An entropy bound for a polygonal well

(a) A particle in the plane has H = −∇² + N² (ħ²/2m = 1), where N = max[3y − 3x, −2x − 2y, 2x − 2y, 2x − y, 2y − x]. Enclose its lowest energy E₀.
(b) As in (a), with N = max[6x − y, 3y − 3x, −2x − 2y, 2x − 2y].

Bounds are rounded outwards (lower ones down, upper ones up). Percentage gaps come from the rounded numbers as printed.

(a) Cut the polygon N ≤ 1 into triangles from the origin. The polygon's sides are
  3y − 3x = 1 from (1/3, 2/3) to (−5/12, −1/12): area 1/8, |∇N|² = 18
  −2x − 2y = 1 from (−5/12, −1/12) to (0, −1/2): area 5/48, |∇N|² = 8
  2x − 2y = 1 from (0, −1/2) to (1/2, 0): area 1/8, |∇N|² = 8
  2x − y = 1 from (1/2, 0) to (1, 1): area 1/4, |∇N|² = 5
  2y − x = 1 from (1, 1) to (1/3, 2/3): area 1/6, |∇N|² = 5
So its area is A = 1/8 + 5/48 + 1/8 + 1/4 + 1/6 = 37/48, and |∇N|² has the mean μ = (9/4 + 5/6 + 1 + 5/4 + 5/6)/(37/48) = 8.

The logarithmic Sobolev inequality and Gibbs's principle give βE₀ ≥ 2 + ln(πβ/Z) for every β > 0, where Z = ∫exp(−βN²) = A/β. The best β makes the right side 2. The logarithmic Sobolev bound is E₀ ≥ 2√(π/A) = 2√(48π/37) = 8√111·√π/37 > 4.03.

The state exp(−aN²/2) has the energy μa + 1/a. The best width of the trial state gives E₀ ≤ 2√μ = 2√8 = 4√2 < 5.66.

So 4.03 ≤ E₀ ≤ 5.66, a gap of 29% of the upper bound. A grid gives about 4.65 (uncertified).

(b) The polygon's sides are
  6x − y = 1 from (1/10, −2/5) to (4/15, 3/5): area 1/12, |∇N|² = 37
  3y − 3x = 1 from (4/15, 3/5) to (−5/12, −1/12): area 41/360, |∇N|² = 18
  −2x − 2y = 1 from (−5/12, −1/12) to (0, −1/2): area 5/48, |∇N|² = 8
  2x − 2y = 1 from (0, −1/2) to (1/10, −2/5): area 1/40, |∇N|² = 8
So its area is A = 1/12 + 41/360 + 5/48 + 1/40 = 47/144, and |∇N|² has the mean μ = (37/12 + 41/20 + 5/6 + 1/5)/(47/144) = 888/47.

The logarithmic Sobolev bound is E₀ ≥ 2√(π/A) = 2√(144π/47) = 24√47·√π/47 > 6.20.

The best width of the trial state gives E₀ ≤ 2√μ = 2√(888/47) = 4√10434/47 < 8.70.

So 6.20 ≤ E₀ ≤ 8.70, a gap of 29% of the upper bound. A grid gives about 6.87 (uncertified).